Josephson array at offset charge 1/4 on the Laves graph: moment bootstrap

On the infinite Laves graph (the cubic (10,3)-a net), each site has a phase θ and an integer charge n = −i∂/∂θ. A site has 3 neighbours. With ν = n − 1/4 and θ_ij = θ_i − θ_j,
H = ½ Σ ν_i² − 0.1 Σ_⟨ij⟩ cos θ_ij.
Bound the ground-state energy per site, e.

Bounds and proved ranges are rounded outwards (lower ends down, upper ends up). Gaps come from the rounded bounds.

A first lower bound is an uncertainty relation. Let C + iS = 0.1 Σ_j exp i(θ − θ_j) around a site, so that C² + S² ≤ 0.09. For A = ν − i(0.8)S, A†A ≥ 0 reads ν² ≥ 0.8C − 0.64S². A site's energy is at least ½ν² − ½C ≥ 0.32C² − 0.1C − 0.0288, so e ≥ −0.037. Using instead ν² ≥ 1/16 and C ≤ 0.3 gives −0.11875.

Trial states give the upper bounds 1/32 from mean-field theory, which has n = 0; 0.02751 from a product of clusters of 4 sites. A pair gas starts from n = 0 everywhere, with energy 0.03125. Exciting a bond to the normalized first-order correction to its two sites costs Δ = 1, with matrix element τ = 0.05√2. Let ψ be the square root of a distribution that excites disjoint bonds with weight y² each, y = 0.069. As ψ ≥ 0 and no off-diagonal element of H is positive, other hops can be dropped, and a bond that is excited with probability w adds at most w(Δ − 2τ/y). The monomer–dimer recursion gives w ≥ 0.004650. With 3/2 bonds per site that adds at most −0.00732, so e ≤ 0.02393.

The bootstrap works with the moments of a large periodic lattice's ground state, which stays a ground state when averaged over the space group, complex conjugation and the global phase. Let 1 be a neighbour of site 0, with a prime for another such neighbour, and average over the choices. Products are Weyl-ordered. Then
e = ½⟨ν²⟩ − 0.15⟨cos(θ₀ − θ₁)⟩.
Minimizing this under constraints that the ground state obeys gives a lower bound. For any operators O, the matrix ⟨O†O′⟩ is positive (positivity), and ⟨[H, O]⟩ = 0 (stationarity). As no O can lower the energy, the matrix G(O, O′) = ½⟨O†[H, O′] + O′†[H, O]⟩ is positive too (stability). For example,
⟨[H, ν₀ exp i(θ₀ − θ₁)]⟩ = −0.05 − 0.1⟨cos(θ₁ − θ₁′)⟩ − ⟨ν₀ν₁ cos(θ₀ − θ₁)⟩ + ⟨ν₀² cos(θ₀ − θ₁)⟩ + 0.05⟨cos(2θ₀ − 2θ₁)⟩ + 0.1⟨cos(2θ₀ − θ₁ − θ₁′)⟩ = 0
G(exp(iθ), exp(iθ)) = 1/2 + ⟨ν⟩
G(exp(−iθ), exp(−iθ)) = 1/2 − ⟨ν⟩
G(exp i(θ₀ − θ₁), exp i(θ₀ − θ₁)) = 1

The first rung is positivity for the operators 1, ν₀, and ν_j and exp ±iθ_0j for the 3 neighbours j of site 0. Later rungs add stationarity and stability, which grow with the moments in use, and these groups of operators (not counting any that the first rung has):
phases (22 operators): exp iθ within three steps
far (54 operators): ν and exp iθ_ij on bonds with an end within two steps
two-step (18 operators): exp iθ_ik for two-step paths ijk that contain site 0
doubles (36 operators): exp 2iθ_ij on bonds with an end within one step, and exp ±i(θ_ji + θ_jk) for paths ijk that contain site 0
kicks (112 operators): exp iθ_i times 1, ν_i, ν_j or exp iθ_ij, and adjoints, on the same bonds
currents (36 operators): ν_i exp ±iθ_ij there
integers: ⟨O†N(N − 1)O′⟩ is positive for phase factors O, as N = n₀ or n₀ + n_j is a whole number
Each dual certificate is checked in interval arithmetic. Its residual is controlled by a priori bounds from ⟨ν²⟩ ≤ 0.37, which holds because e is at most the energy of n = 0.

Each row keeps the earlier constraints. Where there was a choice, the first column shows the gap that each candidate would leave, and the best was taken. Gaps to 0.02393 are relative to the best trial state's gain over the state n = 0, which is 1/32 − 0.02393 = 0.00732.
gap if added | added | moments | largest matrix | e ≥ | gap | seconds (other candidates excluded)
– | first rung | 10 | 11 | −0.02662 | 691% | 0.02
phases 691%, far 645%, two-step 583%, doubles 539%, kicks 451%, currents 472%, integers 315%, stationarity 691%, stability 691% | integers | 34 | 11 | 0.00086 | 315% | 0.02
phases 284%, far 281%, two-step 168%, doubles 221%, kicks 38%, currents 53%, stationarity 264%, stability 315% | kicks | 203 | 56 | 0.02117 | 38% | 0.2
phases 38%, far 38%, two-step 30%, doubles 38%, currents 34%, stationarity 32%, stability 38% | two-step | 355 | 56 | 0.02174 | 30% | 0.3
phases 30%, far 30%, doubles 30%, currents 23%, stationarity 23%, stability 30% | stationarity | 355 | 56 | 0.02222 | 23% | 0.3
phases 23%, far 23%, doubles 23%, currents 18%, stability 23% | currents | 414 | 65 | 0.02258 | 18% | 0.4
phases 18%, far 15%, doubles 11%, stability 18% | doubles | 536 | 101 | 0.02310 | 11% | 0.8
phases 11%, far 10%, stability 11% | far | 993 | 155 | 0.02317 | 10% | 2
phases 10%, stability 10% | phases | 1044 | 155 | 0.02317 | 10% | 3
– | stability | 1429 | 155 | 0.02317 | 10% | 5
The last rung has 68 stationarity equations. Its gap is 435% without integers, 22% without currents, 17% without two-step, 16% without stationarity, 15% without doubles, 14% without kicks, 11% without far and still 10% without phases or without stability.

Some optimal moments of the first and last rungs follow. They are uncertified, and quantities at an optimum use their unrounded values. Extremizing a moment on the last rung, with the energy held below the best trial state's, proves a range for it. A dash marks a first-rung moment that isn't in e, or a range that wasn't calculated.
moment | first rung | last rung | proved range
⟨ν⟩ | – | −0.247 | −0.253 to −0.230
⟨ν²⟩ | 0.043 | 0.082 | 0.075 to 0.095
⟨cos(θ₀ − θ₁)⟩ | 0.322 | 0.119 | 0.092 to 0.155
⟨ν₀ν₁⟩ | – | 0.055 | –
⟨cos(2θ₀ − 2θ₁)⟩ | – | 0.001 | –
The bounds leave open whether the mean charge ⟨n⟩ = ⟨ν⟩ + 1/4 is exactly 0. In all, 0.02317 ≤ e ≤ 0.02393. Fitted to the last rung's moments, the operator A ≈ ν₀ + 0.25 − 0.11i Σ_j sin θ_0j + 0.0076i Σ_j sin 2θ_0j has ⟨A†A⟩ = 0.0015 before rounding, against 0.082 for its first term alone, so its square is a nearly tight constraint.

With integers, kicks, two-step, stationarity and currents added, at other Josephson couplings:
factor | e ≥ | trial state's e | ⟨ν⟩
1/4 | 0.0307773 | 0.0307822 | −0.25002 to −0.24996
1/2 | 0.029311 | 0.029387 | −0.2504 to −0.2492
2 | −0.022 | 0.004 | −0.31 to 0.14
4 | −0.173 | −0.131 | −0.31 to 0.27